Heat-bath dynamics of sequences of 4 letters with forbidden neighbours

Each site of an infinite chain holds one of a, b, c, d. There may be no string ad, bd, cb, cc, da, dc or dd. All allowed configurations have equal weight. At rate 1 each site is redrawn given all the others. Bound the generator's gap Δ in equilibrium.

All bounds are rounded outwards (lower ones down, upper ones up). The percentage width comes from the printed bounds, as does the percentage after “at least”, which is rounded down.

Minus the generator is H = Σhᵢ, with projectors hᵢ = 1 − (conditional average over site i). In each context, with a dot for that site, the odds of a:b:c:d are
1:1:1:0 in a·a b·a
1:1:0:0 in a·b a·c b·b b·c
1:0:0:1 in c·b
Elsewhere its value is forced.
The moves connect all fillings of 3 or more sites, so only constants are invariant.

H² is H plus anticommutators, and only nearby ones can be negative. They obey {hᵢ,hⱼ} ≥ −c(hᵢ + hⱼ), with c the largest canonical correlation below 1 between the two sites, given the rest. The leading cases, one for each nonzero value:
context | joint weights | c²
a··a | [[1,1,1,0], [1,1,1,0], [1,0,0,0], [0,0,0,0]] | 2/9
a··b | [[1,1,0,0], [1,1,0,0], [1,0,0,1], [0,0,0,0]] | 1/2
a··c | [[1,1,0,0], [1,1,0,0], [1,0,0,0], [0,0,0,0]] | 1/6
c··a | [[1,1,1,0], [0,0,0,0], [0,0,0,0], [0,1,0,0]] | 1/3
c··b | [[1,1,0,0], [0,0,0,0], [0,0,0,0], [0,1,0,0]] | 1²/(2·1·1·2) = 1/4
So c ≤ 0.708: H² ≥ (1 − 2c)H has coefficient −0.416 and fails.

The transfer matrix on a, b, c, d is [[1,1,1,0], [1,1,1,0], [1,0,0,1], [0,1,0,0]]. From x(x³ − 2x² − x − 1) = 0 its top eigenvalue is 2.547, with left vector (1, 0.8288, 0.7181, 0.2819) and right (1, 1, 0.5468, 0.3926). Unrounded, these give P(aa) = 0.168, P(ab) = 0.168, P(ac) = 0.0921, P(ba) = 0.140, P(bb) = 0.140, P(bc) = 0.0763, P(ca) = 0.121, P(cd) = 0.0475, P(db) = 0.0475, which add up to 1 before rounding.

Upper bounds. A test function Σₓe^(ikx)uₓ gives Δ ≤ f/S, its Dirichlet form over its variance, per site. Below, [w] is 1 where the string w occurs and 0 elsewhere. For u = [c] − [d] at k = π, f sums probability × rate × |change|² over one direction of each move that contributes: (c→a)a 0.121 × 1/3 × 1; (c→b)a 0.121 × 1/3 × 1; (d→a) 0.0475 × 1/2 × 1. S is the Fourier sum of the covariances at all distances, and both come from unrounded values. The best few distinct bounds from each length of string, with k the best multiple of π/2 or π/3 for each u:
u | mean | covariance at distance 0, 1, … | k | S | f | Δ ≤
[c] | 0.168 | 0.140, −0.0283, −0.00239 | π | 0.18700 | 0.080597 | 0.431
[d] | 0.0475 | 0.0452, −0.00225, −0.00225 | 2π/3 | 0.05101 | 0.02373 | 0.466
[a] − [c] | 0.260 | 0.529, −0.112, 0.0367 | π | 0.825 | 0.359 | 0.436
[c] − [d] | 0.121 | 0.201, −0.0621, 0.00115 | π | 0.319 | 0.104 | 0.327
[ac] | 0.0921 | 0.0836, −0.00848, 0.00572 | π | 0.118 | 0.0771 | 0.654
[cd] | 0.0475 | 0.0452, −0.00225, −0.00225 | 2π/3 | 0.05101 | 0.02373 | 0.466
Optimizing u on 2, 3, 4, 5 sites (5, 14, 36, 91 parameters, 0.05 s) gives Δ ≤ 0.248, 0.2335, 0.23232, 0.23223 at k = 35π/48, 17π/24, 17π/24, 17π/24.

Lower bounds. Let εₘ be the least nonzero level of m consecutive terms with the worst fixed boundary. Terms more than 1 apart commute, so their products are ≥ 0, and ‖h‖ ≤ 1. Squaring the block and adding its translates, as Knabe did, then gives Δ ≥ (mεₘ − 1)/(m − 1). Gosset and Mozgunov's weights j(m + 1 − j) on the terms give (28/27)(ε₆ − 3/28) at m = 6. A semidefinite program also finds a γ for which H² − γH splits into positive m-term pieces and positive distant products, so Δ ≥ γ.
m | largest matrix | εₘ ≥ | that boundary | Knabe | Gosset–Mozgunov | unknowns in the program | γ | seconds
2 | 7 | 0.2928 | a…b | none | none | 11 | fails (≈ −0.043) | 0.02
3 | 18 | 0.2215 | a…b | none | none | 111 | 0.202 | 0.1
4 | 46 | 0.2202 | c…b | none | 0.0240 | 836 | 0.2285 | 0.5
5 | 117 | 0.2200 | c…b | 1/40 | 0.0843 | 5718 | 0.23168 | 29
6 | 298 | 0.2198 | a…b | 0.0637 | 0.116 | – | not run | 0.2

So 0.23168 ≤ Δ ≤ 0.23223, a width of 0.24% of the upper bound. The level ε₆ ≤ 0.2199, with 1, 3, 5, 22, 45, 24% of its energy on successive terms (averaged over its degenerate states), lies at least 5.0% below Δ: the ends put it inside the bulk gap.